Comparing two shapes by bounds, starting from two C–N π bonds and one lone pair of aminoacetonitrile

Aminoacetonitrile (C₂H₄N₂, SMILES NCC#N, with its heavy atoms numbered from the left). Its heavy atoms lie in the xy plane. Bond lengths in Å: C3–N4 1.14. We keep 6 electrons in 5 localized RHF/6-31G orbitals, and freeze the other 24. Filled in the mean field: 1 = sp(N4), 2 = π(C3–N4), 3 = πz(C3–N4). Empty: 4 = π*(C3–N4), 5 = πz*(C3–N4).
H = Σ h_pq E_pq + ½ Σ (pq|rs) (E_pq E_rs − δ_qr E_ps), where E_pq = a†_p↑ a_q↑ + a†_p↓ a_q↓. It is defined by these rounded integrals, in millihartree, with h_pq = h_qp and (pq|rs) = (qp|rs) = (rs|pq). Any others are small, and are set to zero.
h11 = −3231, h22 = −2876, h33 = −2884, h44 = −2505, h55 = −2486, h12 = 2, h14 = 1, h24 = 394, h35 = 392
(11|11) = 766, (11|22) = 482, (11|33) = 487, (11|44) = 503, (11|55) = 498, (22|22) = 520, (22|33) = 480, (22|44) = 528, (22|55) = 488, (33|33) = 523, (33|44) = 490, (33|55) = 528, (44|44) = 561, (44|55) = 516, (55|55) = 559
(12|12) = 42, (13|13) = 44, (14|14) = 57, (15|15) = 56, (23|23) = 21, (24|24) = 159, (25|25) = 16, (34|34) = 16, (35|35) = 158, (45|45) = 22
(11|24) = −172, (11|35) = −172, (22|24) = −33, (22|35) = −30, (33|24) = −33, (33|35) = −37, (44|24) = −21, (44|35) = −20, (55|24) = −17, (55|35) = −17
(12|14) = −46, (13|15) = −46, (23|45) = 19, (24|35) = 127, (25|34) = 16

H′ is for the same electrons at another shape. Aminoacetonitrile (C₂H₄N₂, SMILES NCC#N, with its heavy atoms numbered from the left), with its C2–C3 bond stretched from 1.45 to 2.75 Å. Its heavy atoms lie in the xy plane. Bond lengths in Å: C3–N4 1.14. The orbitals are named as before.
H′ has the same form, plus the constant −445 for the change in the energy of the nuclei and frozen electrons:
h11 = −3135, h22 = −2768, h33 = −2769, h44 = −2371, h55 = −2370, h14 = 1, h24 = 423, h35 = 422
(11|11) = 754, (11|22) = 486, (11|33) = 486, (11|44) = 487, (11|55) = 487, (22|22) = 517, (22|33) = 476, (22|44) = 521, (22|55) = 483, (33|33) = 518, (33|44) = 483, (33|55) = 521, (44|44) = 554, (44|55) = 510, (55|55) = 554
(12|12) = 45, (13|13) = 45, (14|14) = 53, (15|15) = 53, (23|23) = 21, (24|24) = 156, (25|25) = 15, (34|34) = 15, (35|35) = 156, (45|45) = 22
(11|24) = −172, (11|35) = −172, (22|24) = −46, (22|35) = −40, (33|24) = −40, (33|35) = −46, (44|24) = −17, (44|35) = −17, (55|24) = −16, (55|35) = −16
(12|14) = −46, (13|15) = −46, (23|25) = −3, (23|34) = −3, (23|45) = 19, (24|35) = 125, (25|34) = 15

What does the change of shape cost in the lowest singlet level? Bound it from both sides. The answer is for these Hamiltonians, not the real molecule. The exact low levels and their states were computed first, by diagonalization. No proof relies on them, but they were used to pose the problem, and help to choose where to start, which bounds to try or keep and when to stop. A ket such as |22ud0⟩ is the normalized, spin-adapted configuration with those occupations n1, n2, …, where u and d are single electrons that raise and lower the running spin by ½ (Condon–Shortley phases, creators in orbital order). Numbers are shown rounded, so 0.00 need not be exactly zero, and bounds are rounded outwards. Any number whose inputs aren't all shown comes from unrounded values, and a list of the lowest or largest may stop within a tie.

Setting up
E₁ ≤ E₂ ≤ … are the levels of H on the 50 singlet configurations of 6 electrons.
Measure energies from ⟨22200|H|22200⟩ = 2h11 + 2h22 + 2h33 + (11|11) + (22|22) + (33|33) + 4(11|22) + 4(11|33) + 4(22|33) − 2(12|12) − 2(13|13) − 2(23|23) = −2·3231 − 2·2876 − 2·2884 + 766 + 520 + 523 + 4·482 + 4·487 + 4·480 − 2·42 − 2·44 − 2·21 = −10591. The mean field of |22200⟩, F_pq = h_pq + Σ_r n_r [(pq|rr) − ½(pr|rq)], has F11 = −613, F22 = −495, F33 = −492, F44 = 305 and F55 = 312, with the rest at most 3 in size.
The lowest diagonal energies:
  |22200⟩ at 0
  ⟨22ud0|H|22ud0⟩ = F44 − F33 − (33|44) + 2(34|34) = 305 + 492 − 490 + 2·16 = 339 (πz → π*)
  ⟨2u20d|H|2u20d⟩ = F55 − F22 − (22|55) + 2(25|25) = 312 + 495 − 488 + 2·16 = 351 (π → πz*)
  |u22d0⟩ at 529
E′₁ ≤ E′₂ ≤ … are the levels of H′ on the 50 singlet configurations of 6 electrons. In the working for a level of H′, every H and integral refers to H′. The mean field of |22200⟩ in H′ has F11 = −527, F22 = −393, F33 = −393, F44 = 387 and F55 = 388, with the rest at most 2 in size.
The lowest diagonal energies:
  |22200⟩ at 161
  ⟨22ud0|H′|22ud0⟩ = 161 + F44 − F33 − (33|44) + 2(34|34) = 161 + 387 + 393 − 483 + 2·15 = 488 (πz → π*)
  ⟨2u20d|H′|2u20d⟩ = 161 + F55 − F22 − (22|55) + 2(25|25) = 161 + 388 + 393 − 483 + 2·15 = 489 (π → πz*)
  |u22d0⟩ at 694

Second-order estimates
A configuration with coupling r that lies Δ higher should lower a state by the gain √(Δ²/4 + r²) − Δ/2 ≈ r²/Δ. Summed gains give estimates but prove nothing:
  E₁ from |22200⟩: 0 − 34 for |2uudd⟩ (r = −192, Δ = 1046.5) − 28 for |20220⟩ (r = 159, Δ = 887) − 27 for |22002⟩ (r = 158, Δ = 894) − 31 for the rest = −120
  E′₁ from |22200⟩: 161 − 35 for |2uudd⟩ (r = −191, Δ = 1009) − 27.5 for |20220⟩ (r = 156, Δ = 859) − 27.4 for |22002⟩ (r = 156, Δ = 862) − 30 for the rest = 41

A lower bound on E′₂
Bounds on E′₂, E′₃, E′₄ and E′₅ were sought with four model spaces from a greedy search, and the one below was picked for a wide gap, favouring fewer states to follow. Gershgorin's theorem, with positive weights w, comes from a square (w_g c_f ± w_f c_g)² in the amplitudes of each two coupled configurations. Outside a chosen model space, it puts H above the diagonal matrix G_f = H_ff − R_f/w_f, with R_f = Σ |H_fg| w_g over the others outside. If the model space has m configurations, then by min-max level m + 1 is at least the lowest row G_f.
Take |22200⟩ as the model space. Equal weights give:
  |22ud0⟩: 488 − (95 to |2u02d⟩ + 53 to |02ud2⟩ + 46 to |022ud⟩ + 88 to 6 others) = 206
  |2u20d⟩: 489 − (95 to |20ud2⟩ + 53 to |0u22d⟩ + 46 to |022ud⟩ + 91 to 7 others) = 204
  |u22d0⟩: 694 − (203 to |ud220⟩ + 166.2 to |udu2d⟩ + 156 to |u20d2⟩ + 312.3 to 5 others) = −143.5
  |u220d⟩: 695 − (203 to |u2d02⟩ + 156 to |u022d⟩ + 153 to |uudd2⟩ + 365 to 5 others) = −182
The other 45 rows are at least −106. So E′₂ ≥ −182. No weights can lift every row above a configuration's second-order energy, the lowest root of t = H_ff − Σ H_fg²/(H_gg − t), since each neighbour g needs w_g ≥ |H_fg| w_f/(H_gg − t). The lowest root, for |2u2d0⟩, is t = 732 − 231²/(733 − t) − 235²/(1619 − t) − 156²/(1621 − t) − … = 458. The true limit for weights is 275 (computed), the lowest level outside the model space if every coupling is made negative. To reach a target t, start at w = 1 and keep raising each weight to the first whole number above R_f/(H_ff − t).
Take the target t = 260, which bisection finds to be the highest multiple of 20 that weights of up to 40 reach. 11 rows fall short, the worst needing 838/434 = 1.9 for |u22d0⟩, 877/435 = 2.0 for |u220d⟩ and 839/473 = 1.8 for |22u0d⟩. The weights settle at 28 for |2u2d0⟩ and |22u0d⟩; 15 for |2uudd⟩; 14 for |2udud⟩; 13 for |20u2d⟩ and |2u0d2⟩; 2 to 11 for 29 more; 1 elsewhere. For example:
  |2u2d0⟩: 732 − (231·28 to |22u0d⟩ + 235·13 to |20u2d⟩ + 3657 to 8 others)/28 = 261
  |22u0d⟩: 733 − (231·28 to |2u2d0⟩ + 235·13 to |2u0d2⟩ + 3717 to 9 others)/28 = 260
So E′₂ ≥ 260.

A trial state for E′₁
Let ψ be the normalized lowest state in a trial space of selected configurations, with the mean μ (an upper bound), the residual r = (H − μ)ψ and the variance σ² = |r|². Select |22200⟩. Then μ = 161.0 and σ² = 111000. If the first level is E and the second is at least β > μ, then ⟨(H − E)(H − β)⟩ ≥ 0 gives Temple's bound E ≥ μ − σ²/(β − μ), whose last term is the loss. With β = 260, E′₁ ≥ 161.0 − 110700/99 = −960.

A lower bound on E₂
Bounds on E₂, E₃, E₄ and E₅ were sought with four model spaces from a greedy search, and the one below was picked for a wide gap, favouring fewer states to follow.
Take |22200⟩ as the model space. Equal weights give:
  |22ud0⟩: 339 − (95 to |2u02d⟩ + 56 to |02ud2⟩ + 46 to |022ud⟩ + 53 to 5 others) = 89
  |2u20d⟩: 351 − (95 to |20ud2⟩ + 57 to |0u22d⟩ + 46 to |022ud⟩ + 56 to 7 others) = 97
  |u22d0⟩: 529 − (194 to |ud220⟩ + 168 to |udu2d⟩ + 158 to |u20d2⟩ + 303 to 6 others) = −294
  |u220d⟩: 539 − (198 to |u2d02⟩ + 159 to |u022d⟩ + 156 to |uudd2⟩ + 356 to 6 others) = −330
The other 45 rows are at least −214. So E₂ ≥ −330. The lowest root, for |22u0d⟩, is t = 592 − 235²/(590 − t) − 238²/(1509 − t) − 159²/(1504 − t) − … = 315. The true limit for weights is 177 (computed).
Take the target t = 140, which bisection finds to be the highest multiple of 20 that weights of up to 20 reach. 12 rows fall short, the worst needing 823/389 = 2.1 for |u22d0⟩, 869/399 = 2.2 for |u220d⟩ and 805/452 = 1.8 for |22u0d⟩. The weights settle at 12 for |u22d0⟩, |2u2d0⟩ and |22u0d⟩; 11 for |u220d⟩; 7 for |ud220⟩ and |u2udd⟩; 2 to 6 for 27 more; 1 elsewhere. For example:
  |2u2d0⟩: 590 − (235·12 to |22u0d⟩ + 238·5 to |20u2d⟩ + 1190 to 8 others)/12 = 157
  |22u0d⟩: 592 − (235·12 to |2u2d0⟩ + 238·5 to |2u0d2⟩ + 1290 to 8 others)/12 = 150
So E₂ ≥ 140.

A trial state for E₁
Select |22200⟩. Then μ = 0.0 and σ² = 115000. With β = 140, E₁ ≥ 0.0 − 114600/140 = −819. From here, aim for a window of at most 10 on E′₁ − E₁.

Now E′₁ − E₁ lies in [−960, 980], whose width has 1121 from E′₁ and 819 from E₁.

Improving the trial state for E′₁
Each addition cancels its share of σ², but brings new residuals.
Candidates to add:
  |22002⟩ (πz² → πz*²): r = 156, Δ = 862, gain 27, share 22%
  |2uudd⟩ (π πz → π* πz*): r = −191, Δ = 1009, gain 35, share 33%
  |2udud⟩: r = −140, Δ = 753, gain 25, share 18%
  |20220⟩ (π² → π*²): r = 156, Δ = 859, gain 27, share 22%
  |02220⟩: r = 53, Δ = 1294, gain 2.2, share 3%
  |02202⟩: r = 53, Δ = 1296, gain 2.2, share 3%
This step's goal is to bring the window on E′₁ below 4.6. Steps of up to six configurations were tried, but the best of each size falls short of that, so settle for a smaller one. Add all but |02220⟩ and |02202⟩, the best four of these for the window. Then μ = 85.1 and σ² = 11100. So E′₁ ≥ 85.1 − 11100/175 = 21.

Now E′₁ − E₁ lies in [21, 904.1], whose width has 64.1 from E′₁ and 819 from E₁.

Improving the trial state for E₁
Candidates to add:
  |22002⟩ (πz² → πz*²): r = 158, Δ = 894, gain 27, share 22%
  |2uudd⟩ (π πz → π* πz*): r = −192, Δ = 1046.5, gain 34, share 32%
  |2udud⟩: r = −143, Δ = 783.5, gain 25, share 18%
  |20220⟩ (π² → π*²): r = 159, Δ = 887, gain 28, share 22%
  |02220⟩: r = 57, Δ = 1265, gain 2.6, share 3%
  |02202⟩: r = 56, Δ = 1295, gain 2.4, share 3%
This step's goal is to bring the window on E₁ below 4.6. Steps of up to six configurations were tried, but the best of each size falls short of that, so settle for a smaller one. Add all but |02220⟩ and |02202⟩, the best four of these for the window. Then μ = −76.1 and σ² = 11400. So E₁ ≥ −76.1 − 11400/216 = −129.

Now E′₁ − E₁ lies in [97.1, 214.1], whose width has 64.1 from E′₁ and 52.9 from E₁.

Improving the trial state for E′₁
Candidates to add:
  |2u0d2⟩: r = −0.13·66.5 − 0.0943·66 − 0.109·34 = −18.57, Δ = 1536, gain 0.22, share 3%
  |20022⟩ (π² πz² → π*² πz*²): r = −0.13·156 − 0.13·156 − 0.094·191 − 0.109·140 = −73.8, Δ = 1851, gain 2.9, share 49%
  |02220⟩ (sp(N4)² → π*²): r = 0.972·53 − 0.13·45 = 46, Δ = 1370, gain 1.5, share 19%
  |02202⟩ (sp(N4)² → πz*²): r = 0.972·53 − 0.13·45 = 46, Δ = 1372, gain 1.5, share 19%
This step's goal is to bring the window on E′₁ below 4.6. Steps of up to five configurations, from a longer list, were tried, but the best of each size falls short of that, so settle for a smaller one. Add |20022⟩, |02220⟩ and |02202⟩, the best three of these for the window. Then μ = 79.1 and σ² = 2160. So E′₁ ≥ 79.1 − 2160/181 = 67.1.

Now E′₁ − E₁ lies in [143.2, 208.1], whose width has 12 from E′₁ and 52.9 from E₁.

Improving the trial state for E₁
Candidates to add:
  |22020⟩: r = 0.973·16 − 0.13·22 − 0.13·21 + 0.092·28 + … = 15, Δ = 826, gain 0.27, share 2%
  |20022⟩ (π² πz² → π*² πz*²): r = −0.13·158 − 0.128·159 − 0.092·192 − 0.11·143 = −74, Δ = 1907, gain 2.9, share 48%
  |02220⟩ (sp(N4)² → π*²): r = 0.973·57 − 0.13·42 = 50, Δ = 1341, gain 1.9, share 22%
  |02202⟩ (sp(N4)² → πz*²): r = 0.973·56 − 0.13·44 = 49, Δ = 1371, gain 1.7, share 21%
This step's goal is to bring the window on E₁ below 4.6. Steps of up to five configurations, from a longer list, were tried, but the best of each size falls short of that, so settle for a smaller one. Add |20022⟩, |02220⟩ and |02202⟩, the best three of these for the window. Then μ = −82.6 and σ² = 2000. So E₁ ≥ −82.57 − 2000/223 = −91.6.

Now E′₁ − E₁ lies in [149.6, 170.7], whose width has 12 from E′₁ and 9.1 from E₁.

Improving the trial state for E′₁
The largest |r| are 22 on |0u2d2⟩, 21 on |02u2d⟩ and 15 on |2u0d2⟩. Totals above each cut:
  above 20: two configurations, gain 0.46, share 43%
  above 10: nine configurations, gain 1.5, share 95%
  above 0.1: 13 configurations, gain 1.6, share 99.9999%
This step's goal is to bring the window on E′₁ below 4.6. Of the cuts on |r| that were tried (20 and 10), take the highest that meets the goal. Add all above 10, which takes the trial space from eight to 17 configurations. Then μ = 77.847 and σ² = 16.9. So E′₁ ≥ 77.8474 − 16.9/182 = 77.754.

Result
E′₁ lies in [77.754, 77.848] and E₁ lies in [−91.6, −82.5]. So the change in energy, E′₁ − E₁, is between 77.754 + 82.5 = 160.254 and 77.848 + 91.6 = 169.448, or in [420, 445] kJ/mol. Diagonalization gives E′₁ − E₁ = 161.6 (computed).